Power iteration with two-sided bounds for the spin-1 XXZ model on a pentagon

The bonds ⟨ij⟩ are 1–2, 1–5, 2–3, 3–4, 4–5. H = Σ J [Δ SᵢᶻSⱼᶻ − SᵢˣSⱼˣ − SᵢʸSⱼʸ], in the sector whose total Sᶻ is N below its maximum. Enclose the lowest eigenvalue E₀ for
  (a) N = 4; J = 2; Δ = 1
  (b) N = 4; J = 2; Δ = −1/2
  (c) N = 4; J = 2; Δ = 1/2

Bounds are rounded outwards (lower ones down, upper ones up). Percentages come from the rounded numbers as printed.

(a) Label each site by its number m of steps down from Sᶻ = 1, and write each coefficient as ψ times the root of the product of the binomial coefficients C(2, m). No off-diagonal element is positive, so by Perron–Frobenius some ground state is nonnegative and has every symmetry. Up to the site permutations (1 2 3 4 5) and (1 2)(3 5), the amplitudes (with their weights) are ψ₁ on 22000 (5), ψ₂ on 21100 (40), ψ₃ on 21010 (40), ψ₄ on 21001 (20), ψ₅ on 20200 (5), ψ₆ on 20110 (20), ψ₇ on 11110 (80). The weight w counts the configurations that share an amplitude, times that product. H is symmetric for the squared norm Σ wψ², and ⟨H⟩ = Σ wψ(Hψ)/Σ wψ². On the amplitudes, H acts as
  (Hψ)₁ = 2ψ₁ − 8ψ₂
  (Hψ)₂ = −ψ₁ − 2ψ₃ − 2ψ₄ − ψ₅ − 4ψ₇
  (Hψ)₃ = −2ψ₂ − 4ψ₃ − 2ψ₄ − 2ψ₆ − 4ψ₇
  (Hψ)₄ = −4ψ₂ − 4ψ₃ + 2ψ₄
  (Hψ)₅ = −8ψ₂ − 6ψ₅ − 8ψ₆
  (Hψ)₆ = −4ψ₃ − 2ψ₅ − 4ψ₆ − 8ψ₇
  (Hψ)₇ = −2ψ₂ − 2ψ₃ − 2ψ₆ − 4ψ₇

For any positive ψ, E₀ lies between the least and the greatest ratio Hψ/ψ (Collatz–Wielandt), taken entry by entry. A well-chosen constant minus H amplifies the ground state. Apply −H repeatedly, removing common factors. Each row gives valid bounds, rounded outwards, with the first entry that sets each, and the best are kept:
ψ | Hψ | least ratio | greatest ratio
(1, 1, 1, 1, 1, 1, 1) | (−6, −10, −14, −6, −22, −18, −10) | −22.0000 (ψ₅) | −6.0000 (ψ₁)
(3, 5, 7, 3, 11, 9, 5) | (−34, −54, −82, −42, −178, −126, −62) | −16.1819 (ψ₅) | −10.8000 (ψ₂)
(17, 27, 41, 21, 89, 63, 31) | (−182, −354, −510, −230, −1254, −842, −386) | −14.0899 (ψ₅) | −10.7058 (ψ₁)
(91, 177, 255, 115, 627, 421, 193) | (−1234, −2230, −3218, −1498, −8546, −5502, −2478) | −13.6300 (ψ₅) | −12.5988 (ψ₂)
The last ψ has ⟨H⟩ = −163997740/12650450 ≤ −12.9637.

Hence −13.6300 ≤ E₀ ≤ −12.9637, a gap of 9.6% of the trial energy's depth below the best unsymmetrized configuration (at −6). Numerically (uncertified) E₀ ≈ −12.9798, so the lower bound has 98% of the slack.

(b) Now
  (Hψ)₁ = −ψ₁ − 8ψ₂
  (Hψ)₂ = −ψ₁ − 2ψ₃ − 2ψ₄ − ψ₅ − 4ψ₇
  (Hψ)₃ = −2ψ₂ − ψ₃ − 2ψ₄ − 2ψ₆ − 4ψ₇
  (Hψ)₄ = −4ψ₂ − 4ψ₃ − ψ₄
  (Hψ)₅ = −8ψ₂ + 3ψ₅ − 8ψ₆
  (Hψ)₆ = −4ψ₃ − 2ψ₅ + 2ψ₆ − 8ψ₇
  (Hψ)₇ = −2ψ₂ − 2ψ₃ − 2ψ₆ − 4ψ₇

Apply 2 − H repeatedly:
ψ | Hψ | least ratio | greatest ratio
(1, 1, 1, 1, 1, 1, 1) | (−9, −10, −11, −9, −13, −12, −10) | −13.0000 (ψ₅) | −9.0000 (ψ₁)
(11, 12, 13, 11, 15, 14, 12) | (−107, −122, −135, −111, −163, −150, −126) | −10.8667 (ψ₅) | −9.7272 (ψ₁)
(129, 146, 161, 133, 193, 178, 150) | (−1297, −1510, −1675, −1361, −2013, −1874, −1570) | −10.5281 (ψ₆) | −10.0542 (ψ₁)
The last ψ has ⟨H⟩ = (−836565 − 8818400 − 10787000 − 3620260 − 1942545 − 6671440 − 18840000)/(83205 + 852640 + 1036840 + 353780 + 186245 + 633680 + 1800000) ≤ −10.4149.

Hence −10.5281 ≤ E₀ ≤ −10.4149, a gap of 1.2% of the trial energy's depth below the best unsymmetrized configuration (at −1). Numerically E₀ ≈ −10.4161, so the lower bound has 99% of the slack.

(c) Now
  (Hψ)₁ = ψ₁ − 8ψ₂
  (Hψ)₂ = −ψ₁ − 2ψ₃ − 2ψ₄ − ψ₅ − 4ψ₇
  (Hψ)₃ = −2ψ₂ − 3ψ₃ − 2ψ₄ − 2ψ₆ − 4ψ₇
  (Hψ)₄ = −4ψ₂ − 4ψ₃ + ψ₄
  (Hψ)₅ = −8ψ₂ − 3ψ₅ − 8ψ₆
  (Hψ)₆ = −4ψ₃ − 2ψ₅ − 2ψ₆ − 8ψ₇
  (Hψ)₇ = −2ψ₂ − 2ψ₃ − 2ψ₆ − 4ψ₇

Apply −H repeatedly:
ψ | Hψ | least ratio | greatest ratio
(1, 1, 1, 1, 1, 1, 1) | (−7, −10, −13, −7, −19, −16, −10) | −19.0000 (ψ₅) | −7.0000 (ψ₁)
(7, 10, 13, 7, 19, 16, 10) | (−73, −106, −145, −85, −265, −202, −118) | −13.9474 (ψ₅) | −10.4285 (ψ₁)
(73, 106, 145, 85, 265, 202, 118) | (−775, −1270, −1693, −919, −3259, −2458, −1378) | −12.2982 (ψ₅) | −10.6164 (ψ₁)
The last ψ has ⟨H⟩ = −44306190/3742710 ≤ −11.8379.

Hence −12.2982 ≤ E₀ ≤ −11.8379, a gap of 5.2% of the trial energy's depth below the best unsymmetrized configuration (at −3). Numerically E₀ ≈ −11.8502, so the lower bound has 97% of the slack.